Weighted clusters for the spin-1 bilinear-biquadratic model on the J₁–J₂–J₃ triangular lattice, J = (1, 0.6, 0.4), b = 0.8

Spins 1 sit on the infinite J₁–J₂–J₃ triangular lattice. Its 2D cell has one site (A), and A(1,0) is A shifted by (1,0) cells. Each cell's nine bonds form three symmetry classes:
class 1, J₁ = 1: A–A(1,0), A–A(0,1), A–A(1,−1) (first neighbours, making a connected net)
class 2, J₂ = 0.6: A–A(1,1), A–A(2,−1), A–A(1,−2) (second neighbours, making separate nets)
class 3, J₃ = 0.4: A–A(2,0), A–A(0,2), A–A(2,−2) (third neighbours, making separate nets)
H = Σ J [Sᵢ·Sⱼ + b (Sᵢ·Sⱼ)²] counts each bond once, with b = 0.8 and ħ = 1. Bound the ground-state energy per site, e.

Bounds are rounded outwards (lower ones down, upper ones up). Gaps and percentages come from the printed numbers.

Let c₁, c₂, c₃ be the means of ⟨S·S⟩ over each class and q₁, q₂, q₃ those of ⟨(S·S)²⟩ over each class. Then e = 3c₁ + 1.8 c₂ + 1.2 c₃ + 2.4 q₁ + 1.44 q₂ + 0.96 q₃. One bond has S·S = −2, −1, 1 at total spin 0, 1, 2, with levels 1.2, −0.2, 1.8 in class 1; 0.72, −0.12, 1.08 in class 2; 0.48, −0.08, 0.72 in class 3. Term by term, e ≥ −3 × 0.2 − 3 × 0.12 − 3 × 0.08 = −1.2000.

Any state bounds e from above. These repeat a unit along the given cell vectors, perhaps with commuting or disjoint gates on top, so that interval arithmetic can evaluate them on the infinite lattice.
optimized unit | repeated by | e ≤
17 unentangled spins | (6,−5) (1,2) | 5.6582
one 10-site and one 8-site cluster | (4,−2) (1,4) | 5.1973
one 10-site and one 8-site cluster joined by six 3-site gates | (4,−2) (1,4) | 5.1741

For Anderson's cluster bound, spread one cell's total couplings, 3 for c₁, 1.8 for c₂, 1.2 for c₃, 2.4 for q₁, 1.44 for q₂ and 0.96 for q₃, over the matching terms in a cluster, to make an operator W. Averaged over its symmetry copies, ⟨W⟩ = e in the ground state, so e ≥ λ for its lowest eigenvalue λ. The weights can be tuned, and other terms added with weights that cancel over equivalent places, since neither changes that average. These are six of 50 clusters tried with tuned weights, each the best trade-off of bound and simplicity in its size range, except IV, picked as a weaker contrast:
I, a tetrahedron: A, A(1,0), A(0,−1), A(1,−2)
II, a 5-site simplex: A, A(0,1), A(2,0), A(1,1), A(1,−1)
III, A with six of its 18 neighbours: A, A(1,0), A(−1,0), A(0,1), A(0,−1), A(1,−1), A(−1,1)
IV, a tetrahedron with three of its 30 neighbours: A, A(1,0), A(0,−1), A(−1,1), A(−2,0), A(0,2), A(2,−2)
V, a tetrahedron with four of its 26 neighbours: A, A(1,0), A(0,1), A(1,1), A(2,0), A(1,−1), A(−1,1), A(0,2)
VI, a tetrahedron with six of its 26 neighbours: A, A(1,0), A(0,1), A(1,1), A(2,−1), A(−1,2), A(2,0), A(1,−1), A(−1,1), A(0,2)

The table has certified lower bounds on e, with the number of free weights in brackets. The gap is from a row's best bound to the best trial state's energy, relative to 1.2259, that state's depth below the infinite-temperature energy 6.4.
cluster | sites | bonds by class | equal weights | tuned weights | added pair terms | added four-site terms | gap | seconds
I | 4 | 3+2+1 | 2.4098 | 2.4375 (2) | none free | none free | 223% | <0.1
II | 5 | 4+4+2 | 2.8479 | 2.9482 (6) | none free | 2.9482 (7) | 182% | 0.1
III | 7 | 12+6+3 | 3.8348 | 3.8533 (2) | none free | none free | 108% | 0.2
IV | 7 | 3+9+3 | 2.8224 | 2.8381 (2) | none free | none free | 191% | 0.2
V | 8 | 13+7+6 | 3.9144 | 4.0379 (12) | none free | 4.0509 (32) | 92% | 2
VI | 10 | 19+11+8 | 4.1357 | 4.4008 (20) | 4.4038 (22) | not run | 63% | 19
On VI, tuned weights close 26% of the gap from 4.1357 and added pair terms 0.29%. The 5 sites of II beat the 7 of IV by 0.1101.

Number the sites of V from 1 to 8. Each row's terms share its weight evenly.
for | terms | equal weight | mean in a ground state of that W | tuned weight
c₁ | 1–2, 1–3, 2–4, 3–4 | 12/13 | −0.264 | 0.98
c₁ | 1–6, 1–7, 4–5, 4–8 | 12/13 | 0.027 | 0.953
c₁ | 2–3 | 3/13 | 0.515 | 0.237
c₁ | 2–5, 2–6, 3–7, 3–8 | 12/13 | −0.472 | 0.83
c₂ | 1–4 | 9/35 | −0.984 | 0.252
c₂ | 2–7, 2–8, 3–5, 3–6 | 36/35 | −0.717 | 1.018
c₂ | 5–6, 7–8 | 18/35 | −0.789 | 0.53
c₃ | 1–5, 1–8, 4–6, 4–7 | 0.8 | 0.155 | 0.956
c₃ | 5–8, 6–7 | 0.4 | −0.492 | 0.244
q₁ | 1–2, 1–3, 2–4, 3–4 | 48/65 | 1.257 | 0.728
q₁ | 1–6, 1–7, 4–5, 4–8 | 48/65 | 1.337 | 0.773
q₁ | 2–3 | 12/65 | 1.444 | 0.182
q₁ | 2–5, 2–6, 3–7, 3–8 | 48/65 | 1.199 | 0.717
q₂ | 1–4 | 36/175 | 1.006 | 0.172
q₂ | 2–7, 2–8, 3–5, 3–6 | 144/175 | 1.113 | 0.828
q₂ | 5–6, 7–8 | 72/175 | 1.110 | 0.44
q₃ | 1–5, 1–8, 4–6, 4–7 | 0.64 | 1.374 | 0.75
q₃ | 5–8, 6–7 | 0.32 | 1.224 | 0.21
Equal weights let c₁ be −0.472 on 2–5 but 0.515 on the equivalent 2–3. Tuning gives these two terms the weights 0.21 and 0.24, and both means become −0.241 in a mixture of the tuned W's lowest states. For total Sᶻ = 0, 1, 2, 3, 4, W's lowest levels are 4.0377, 4.0377, 4.3304, 4.8189, 5.5266, and no other sector goes below the least of them. With these rounded weights, interval Cholesky factorization proves W ≥ 4.0377, so e ≥ 4.0377. The table's 4.0379 comes from a separate certificate, with the weights tuned to seven decimals.

The best lower bound is the table's entry for VI with added pair terms, whose certificate isn't printed. So 4.4038 ≤ e ≤ 5.1741, which is 0.4841 to 1.2544 below the unentangled state's 5.6582.
uncertified mean | optimum of cluster VI | best trial state | difference × coefficient in e
c₁ | −0.1446 | −0.3140 | −0.5082
c₂ | −0.3589 | −0.0406 | 0.5729
c₃ | −0.4386 | 0.0154 | 0.5448
q₁ | 1.2853 | 1.2345 | −0.1219
q₂ | 1.2269 | 1.3347 | 0.1552
q₃ | 1.2070 | 1.3396 | 0.1273
The last column adds up to 0.7701, which differs from cluster VI's gap of 0.7703 owing to rounding.

Retuning cluster V, without added terms, at other values of b gives these bounds, beside some of its uncertified means:
b | e ≥ | q₁ | q₂ | q₃
0.2 | −0.5402 | 1.31 | 1.37 | 1.50
0.4 | 1.0399 | 1.28 | 1.25 | 1.29
0.6 | 2.5489 | 1.26 | 1.21 | 1.28
1 | 5.5170 | 1.26 | 1.17 | 1.26
1.2 | 6.9905 | 1.25 | 1.16 | 1.25
1.6 | 9.9262 | 1.25 | 1.17 | 1.24
Used as a trial state at another b, the original ground state has energy e + (3q₁ + 1.8 q₂ + 1.2 q₃)(b − 0.8), which can't be below that row's bound. Since e ≤ 5.1741, b = 0.2 gives 3q₁ + 1.8 q₂ + 1.2 q₃ ≤ (−0.5402 − 5.1741)/(−0.6) ≤ 9.524.